Lehmann's bounds on two ¹Σg⁺ levels of BeH₂⁴⁺ (line, R = 2 bohr)

Two electrons move in the continuum around fixed nuclei: H(1), Be and H(2) lie on a line in that order, with spacing R, where R = 2. In atomic units Ĥ = h₁ + h₂ + 1/r₁₂, with h = −∇²/2 − 1/r_H(1) − 4/r_Be − 1/r_H(2). Energies omit the nuclear repulsion, 2·4/2 + 1/4 = 4.25. The point group is D∞h, of whose rotations about the z axis only multiples of 45° are used to sort the states. In the sector ¹Σg⁺ (totally symmetric), the levels are E₀ ≤ E₁ ≤ …, with each multiplet counted once. Enclose the lowest few together.

Energy bounds are rounded outwards (lower ones and ρ down, upper ones up), and certified gaps are rounded up. The height above E₀ and its percentage come from the printed bounds.

The states of h below −0.88 are counted by the eigenvalues above 1 of its Birman–Schwinger kernel. Expanding that in 1950 Sturmians, with a bound on the rest, shows that eigenvalue number 31 is at most 0.956, so there are only 30: 6×σg + 4×σu + 4×πu + 2×πg + 2×δg + δu + φu. Gaussian orbitals |i⟩ approximate those, and 3×σu + 2×πu + 4×σg + πg + δg more, marked °, allow for correlation. Bounds on their residuals prove h ≥ Σ eᵢ|i⟩⟨i| − 0.88(1 − P), where P projects on all 45. These are the main ones used below, with their radius about the centre of charge, their mean inverse distance from each kind of centre (which shows where they sit) and their e:

orbital | √⟨r²⟩ | ⟨1/r_H(1)⟩ | ⟨1/r_Be⟩ | e
1σg | 0.433 | 0.50 | 4.00 | −9.003
2σg | 1.63 | 0.60 | 0.96 | −3.059
3σg | 2.1 | 0.69 | 0.64 | −2.119
4σg | 3.0 | 0.36 | 0.52 | −1.557
5σg | 4.0 | 0.34 | 0.34 | −1.100
6σg | 5.0 | 0.26 | 0.33 | −0.945
7σg° | 3.0 | 0.55 | 0.82 | −0.315

Without repulsion a configuration has its bare energy, the sum of its e. A state with an electron outside P is only known to lie above −9.003 − 0.88 = −9.883, a ceiling on every bound from these orbitals. Bazley's projection restores part of the repulsion: by Cauchy–Schwarz, 1/r₁₂ is at least the operator that is (Q r₁₂ Q)⁻¹ on a set Q of configurations and 0 elsewhere, so that replacement lowers every level.

Alone in Q, a configuration is lifted by 1/⟨r₁₂⟩, which is less than its true ⟨1/r₁₂⟩, while the others stay at their bare energies. The lowest few are:

sector | configuration | bare | ⟨r₁₂⟩ | bare + 1/⟨r₁₂⟩ | ⟨1/r₁₂⟩
¹Σg⁺ | (1σg)² | −9.003 − 9.003 = −18.006 | 0.5468 | −16.18 | 2.50
¹Σg⁺ | 1σg 2σg | −9.003 − 3.059 = −12.062 | 1.561 | −11.42 | 0.899
¹Σg⁺ | 1σg 3σg | −9.003 − 2.119 = −11.122 | 2.029 | −10.63 | 0.620
¹Σg⁺ | 1σg 4σg | −9.003 − 1.557 = −10.560 | 2.854 | −10.21 | 0.493
¹Σg⁺ | 1σg 5σg | −9.003 − 1.100 = −10.103 | 3.797 | −9.84 | 0.340
¹Σg⁺ | 1σg 6σg | −9.003 − 0.945 = −9.948 | 4.664 | −9.73 | 0.313
¹Σg⁺ | 1σg 7σg° | −9.003 − 0.315 = −9.318 | 2.431 | −8.91 | 0.774

That projection supplies a ρ ≤ Eₙ. Take the lowest n Ritz functions ψ of K correlated Gaussians, with upper bounds λ and residuals r = (Ĥ − λ)ψ. If their matrix of (Ĥ − x)(Ĥ − ρ) has k negative eigenvalues, then at least k levels lie between x and ρ, so Eₙ₋ₖ > x. That is Lehmann's bound. Even with half its kinetic energy, h is certified to stay above −18.5. So with T the electrons' kinetic energy and any s > 0, Ĥ + c ≥ (T + s)/2 for c = 37 + s/2. Dividing the product by Ĥ + c gives a weighted bound, in which (ρ + c)μ takes the place of ‖r‖² when x is near λ, for a certified μ ≥ 2⟨r|(T + s)⁻¹|r⟩. For comparison, "one by one" estimates the gap from applying that to single functions from the top down, each taking as its ρ the better of the result for the level above and Bazley's bound on it.

¹Σg⁺ has 10·11/2 (σg⊗σg) + 7·8/2 (σu⊗σu) + 6·7/2 (πu⊗πu) + 3·4/2 (πg⊗πg) + 3·4/2 (δg⊗δg) + 1·2/2 (δu⊗δu) + 1·2/2 (φu⊗φu) = 118 configurations. With Q made from the lowest orbitals:

orbitals | size of Q | E₀ ≥ | E₁ ≥ | E₂ ≥
1 | 1 | −16.178 | −12.062 | −11.122
2 | 2 | −16.176 | −12.062 | −11.122
3 | 4 | −16.132 | −11.392 | −11.122
5 | 5 | −16.128 | −11.389 | −11.122
7 | 10 | −16.113 | −11.381 | −10.598
12 | 16 | −16.100 | −11.359 | −10.597
18 | 29 | −16.095 | −11.358 | −10.583
30 | 49 | −16.088 | −11.351 | −10.582
36 | 80 | −16.034 | −11.329 | −10.564
45 | 118 | −15.811 | −11.284 | −10.539

Take n = 2, ρ = −10.539, s = 10 and c = 42. In brackets is each Ritz value's gap to its weighted lower bound, with both rounded outwards:

K | λ₀ | λ₁ | seconds
8 | −15.621 (2.009) | −11.150 (4.969) | 0.2
16 | −15.642 (0.216) | −11.248 (1.162) | 0.5
32 | −15.654 (0.021) | −11.260 (0.136) | 1.1
64 | −15.65602 (0.00084) | −11.261 (0.014) | 3.3
128 | −15.656076 (0.000089) | −11.2617 (0.0013) | 12
256 | −15.6560806 (0.0000069) | −11.26172 (0.00016) | 44

At K = 256, the certified gaps compare with the estimates from the matrix's diagonal alone:

level | ‖r‖²/(ρ − λ) | unweighted gap | μ(ρ + c)/(ρ − λ) | weighted gap | one by one
E₀ | 1.10/5.1170806 ≈ 0.21 | 0.22 | 1.12×10⁻⁶·31.461/5.1170806 ≈ 6.9×10⁻⁶ | 0.0000069 | 7.8×10⁻⁶
E₁ | 1.19/0.72272 ≈ 1.6 | 1.7 | 3.46×10⁻⁶·31.461/0.72272 ≈ 0.00015 | 0.00016 | 0.00015

level | leading configurations (uncertified) | best enclosure | height above E₀
E₀ | (1σg)² 98% | [−15.6560875, −15.6560806] | —
E₁ | 1σg 2σg 91% | [−11.26188, −11.26172] | [4.3942006, 4.3943675] (±0.0019%)